Ground-space overlaps and the gap of a qutrit chain with a matrix-product ground state

On an infinite chain with the states |0⟩, |1⟩, |2⟩, Ω has amplitudes ⋯A(s₁)A(s₂)⋯, where
A(0) = [[0,1], [1,1]]
A(1) = [[2,2], [−2,−2]]
A(2) = [[1,1], [3,0]]
In H = Σhᵢ, each h projects 2 adjacent sites on the kernel of their density matrix in Ω. Bound the bulk gap Δ.

All bounds are rounded outwards (lower ones down, upper ones up). Percentages come from the printed bounds.

The entries of A(s₁)A(s₂) give the 2-site states that occur in Ω:
(1,1): |00⟩ − 2|01⟩ + 3|02⟩ + 2|10⟩ + 8|12⟩ + |20⟩ + 4|22⟩
(1,2): |00⟩ − 2|01⟩ + 4|10⟩ + 2|12⟩ + 2|20⟩ + |22⟩
(2,1): |00⟩ + 4|02⟩ − 2|10⟩ − 8|12⟩ + 6|21⟩ + 3|22⟩
(2,2): 2|00⟩ + |02⟩ − 4|10⟩ − 2|12⟩ + 3|20⟩ + 6|21⟩ + 3|22⟩
They span 4 of 9 dimensions. Products of length 2 span all 2×2 matrices and 3 sites have exactly 4 zero-energy states. So on any longer stretch those differ only by their end indices, and Ω is the infinite chain's only one.

Lower bounds. Let εₘ be the least nonzero level of m consecutive terms with open ends. Terms more than 1 apart commute, so their products are ≥ 0, and ‖h‖ ≤ 1. Squaring the block and adding its translates, as Knabe did, then gives Δ ≥ (mεₘ − 1)/(m − 1). Gosset and Mozgunov's weights j(m + 1 − j) on the terms give (35/32)(ε₅ − 1/7) at m = 5. A semidefinite program also finds a γ for which H² − γH splits into positive m-term pieces and positive distant products, so Δ ≥ γ.
m | largest matrix | εₘ ≥ | Knabe | Gosset–Mozgunov | unknowns in the program | γ | seconds
2 | 26 | 0.3903 | none | none | 11 | fails (≈ −0.033) | 0.01
3 | 80 | 0.3128 | none | 4/225 | 254 | 0.135 | 0.1
4 | 242 | 0.2568 | 0.00906 | 0.0676 | 2927 | 0.1492 | 8
5 | 728 | 0.2297 | 0.0371 | 0.0949 | – | not run | 0.4

The transfer map E(X) = ΣA(s)XA(s)ᵀ is [[5,5,5,6], [−1,−4,0,−3], [−1,0,−4,−3], [14,5,5,5]] on X₁₁,X₁₂,X₂₁,X₂₂. From (x + 4)(x − 11)(x² + 5x − 4) = 0 its top eigenvalue is λ = 11, with left eigenvector L = [[2,1], [1,1]] and right R = [[15,−6], [−6,25]]. The next in modulus is −5.70, so the correlation length is 1.52.

Inner products of n-site ground states are entries of Eⁿ:
E²: [[99,35,35,30], [−43,−4,−20,−9], [−43,−20,−4,−9], [130,75,75,79]]
E³: [[845,505,505,534], [−317,−244,−180,−231], [−317,−180,−244,−231], [1606,745,745,725]]
E⁴: [[10691,4875,4875,4710], [−4395,−1764,−2020,−1785], [−4395,−2020,−1764,−1785], [16690,8675,8675,8791]]
They fix δ = ‖G_XY G_YZ − G_XYZ‖, where G projects on the zero-energy states of adjacent stretches X, Y, Z. Following Fannes, Nachtergaele and Werner, cover the chain by blocks XY of m terms, s = |X| = |Z| sites apart. Each is at least εₘ(1 − G), and those projectors add up to an operator with gap at least 1 − 2δ. Averaging over the s placements gives Δ ≥ (s/m)εₘ(1 − 2δ):
2+1+2 sites: δ ≤ 0.59, no bound
2+2+2 sites: δ ≤ 0.277, Δ ≥ (2/3)·0.3128·0.446 ≥ 0.0930
3+2+3 sites: δ ≤ 0.288, Δ ≥ (3/4)·0.2568·0.424 ≥ 0.0816
3+3+3 sites: δ ≤ 0.155, Δ ≥ (3/5)·0.2297·0.69 ≥ 0.0950
Nachtergaele's martingale method instead sorts an excitation by the leftmost site Z at which it leaves the ground space. If YZ has n sites and m terms, X is infinite and δ√n < 1, then Δ ≥ εₘ(1 − δ√n)²/m:
∞+2+1 sites: δ ≤ 0.271, δ√3 ≤ 0.47, Δ ≥ 0.3903·0.53²/2 ≥ 0.0548
∞+3+1 sites: δ ≤ 0.148, δ√4 ≤ 0.296, Δ ≥ 0.3128·0.704²/3 ≥ 0.0516
∞+4+1 sites: δ ≤ 0.0761, δ√5 ≤ 0.171, Δ ≥ 0.2568·0.829²/4 ≥ 0.0441
∞+5+1 sites: δ ≤ 0.0404, δ√6 ≤ 0.099, Δ ≥ 0.2297·0.901²/5 ≥ 0.0372

One site has density matrix [[116,38,75], [38,112,56], [75,56,245]]/473. A single mode Σₓe^(ikx)(Oₓ − ⟨O⟩)Ω is orthogonal to Ω, so Δ is at most its energy f/S, where f and S are the Fourier sums over all x of ⟨O₀†HOₓ⟩ and of the connected Cₓ = ⟨O₀†Oₓ⟩. Cₓ and S come from unrounded values:
O | ⟨O⟩ | C₀, C₁, C₂ | f | k | S | Δ ≤
|0⟩⟨0| | 116/473 | 0.185, −0.0138, −0.00523 | 0.208 + 0.0117 cos k | 2π/3 | 0.208 | 0.972
|0⟩⟨1| | 38/473 | 0.230, −0.0426, 0.0154 | 0.2924 − 0.06809 cos k | π | 0.3736 | 0.965
|0⟩⟨2| | 75/473 | 0.493, −0.0207, 0.0118 | 0.5748 + 0.1523 cos k | π | 0.5688 | 0.743
|1⟩⟨0| | 38/473 | 0.239, −0.0426, 0.0154 | 0.2506 − 0.01468 cos k | π | 0.3821 | 0.695
|1⟩⟨1| | 112/473 | 0.181, −0.0561, 0.0222 | 0.1591 − 0.02468 cos k | π | 0.3868 | 0.476
|1⟩⟨2| | 56/473 | 0.504, −0.0140, 0.00940 | 0.6569 + 0.1173 cos k | π | 0.5705 | 0.946
|2⟩⟨0| | 75/473 | 0.220, −0.0207, 0.0118 | 0.2284 + 0.02372 cos k | π | 0.2961 | 0.692
|2⟩⟨1| | 56/473 | 0.223, −0.0140, 0.00940 | 0.323 + 0.00810 cos k | π | 0.289 | 1.09
|2⟩⟨2| | 245/473 | 0.250, −0.0730, 0.0463 | 0.201 + 0.0115 cos k | π | 0.586 | 0.324
Optimizing a plane wave of one tensor that replaces the A's on 1, 2, 3, 4, 5 sites (8, 24, 72, 216, 648 parameters, 2 s) gives Δ ≤ 0.1580, 0.1507, 0.1505, 0.1505, 0.1505 at k = π.

So 0.1492 ≤ Δ ≤ 0.1505, a width of 0.86% of the upper bound. Overlapping blocks reach 63% of the upper bound, and the martingale method 36%.